Ternary alloy on the chain: how to share the energy among clusters

The infinite chain has a site at every integer x, and R is the distance between two sites. Each site holds an atom X, Y or Z. An X or Y has the energy −μ, and a pair of them has V, labelled by its symmetry class and species. Z has no energy.

class | R² | example | pairs per site
1 | 1 | 0 to 1 | 1
3 | 9 | 0 to 3 | 1

Bound the ground-state energy per site, E₀, for (V₁_XX, V₁_YY, V₁_XY, V₃_XX, V₃_YY, V₃_XY, μ_X, μ_Y) = (4, 3, 1, 3, −1, 1, 3, 4), (8, 7, 2, −1, −1, 1, 8, 8) and (8, −1, 5, 1, 1, −1, 1, 1).

With θ and P the fractions of sites and of ordered pairs that hold those species, the energy per site is E = V₁_XX P₁_XX + V₁_YY P₁_YY + 2V₁_XY P₁_XY + V₃_XX P₃_XX + V₃_YY P₃_YY + 2V₃_XY P₃_XY − μ_X θ_X − μ_Y θ_Y. If a cluster's energy ε averages to E over its symmetry images, then E₀ ≥ min ε. Equal shares divide each coefficient by the number of such terms in the cluster. Optimized shares, from a linear program, move weight between terms that are congruent under the lattice's symmetries. Consistent marginals also allow differences of congruent products that are not in H, which average to zero too. Every bound is checked exactly on all states. The clusters need not be nested, and a site's letter also stands for its value.

sites | cluster | terms in θ_X, θ_Y, P₁_XX, P₁_YY, P₁_XY, P₃_XX, P₃_YY, P₃_XY | states up to symmetry
4 | a at −1, b at 0, c at 2, d at 3 | 4, 4, 2, 2, 4, 2, 2, 4 | 45
5 | a at −1, b at 0, c at 1, d at 2, e at 3 | 5, 5, 4, 4, 8, 2, 2, 4 | 135
7 | a at −2, b at −1, c at 0, d at 1, e at 2, f at 3, g at 4 | 7, 7, 6, 6, 12, 4, 4, 8 | 1134

For (4, 3, 1, 3, −1, 1, 3, 4), take species X where x ≡ 0 mod 6; species Z for 3; otherwise species Y (6-site cell). Its moments (θ_X, θ_Y, P₁_XX, P₁_YY, P₁_XY, P₃_XX, P₃_YY, P₃_XY) are (1/6, 2/3, 0, 1/3, 1/6, 0, 2/3, 0), so E₀ ≤ −5/2. The table gives a lowest state of each cluster under equal shares, and its lower bounds. Gaps, in brackets, are relative to the ordering energy (a uniformly random configuration’s energy minus this one’s), −8/9 + 5/2 = 29/18. Consistent marginals gain nothing over optimized shares on these clusters. An entry “same” repeats the bound to its left.

sites | lowest state | equal | optimized
4 | ZYXY | −11/4 (16%) | same
5 | XYXZY | −14/5 (19%) | −5/2
7 | YZXYXZY | −115/42 (15%) | −5/2

So E₀ = −5/2. On 5 sites equal shares pick XYXZY, which, averaged over the cluster's symmetries, gives ⟨aˣbʸ⟩ = 1/2 but ⟨aʸbˣ⟩ = 0 (aˣ is 1 if a holds X, and otherwise 0), although these are congruent.

For (8, 7, 2, −1, −1, 1, 8, 8), take species Z where x ≡ 0, 4 mod 8; species Y for 1, 3, 6; otherwise species X (8-site cell). Its moments are (3/8, 3/8, 0, 0, 1/4, 1/4, 1/4, 0), so E₀ ≤ −11/2. Gaps, in brackets, are relative to the ordering energy, −29/9 + 11/2 = 41/18. Consistent marginals gain nothing over optimized shares on these clusters.

sites | lowest state | equal | optimized
4 | XYXY | −7 (66%) | same
5 | XYZXY | −32/5 (40%) | −11/2
7 | XYXZYXY | −253/42 (23%) | −11/2

So E₀ = −11/2. On 5 sites equal shares pick XYZXY, which gives ⟨bʸcˣ⟩ = 0 but ⟨aʸbˣ⟩ = 1/2.

For (8, −1, 5, 1, 1, −1, 1, 1), take species X where x ≡ 0 mod 6; species Z for 1, 5; otherwise species Y (6-site cell). Its moments are (1/6, 1/2, 0, 1/3, 0, 0, 0, 1/6), so E₀ ≤ −4/3. Gaps, in brackets, are relative to the ordering energy, 11/9 + 4/3 = 23/9. Consistent marginals gain nothing over optimized shares on these clusters.

sites | lowest state | equal | optimized
4 | ZXYY | −7/4 (16%) | same
5 | XZYYY | −9/5 (18%) | −4/3
7 | XZYYYZX | −65/42 (8.4%) | −4/3

So E₀ = −4/3. On 5 sites equal shares pick XZYYY, which gives ⟨cˣ⟩ = 0 but ⟨aˣ⟩ = 1/2.

The linear programs for the two largest clusters took 0.06 s on 5 sites and 0.7 s on 7 sites.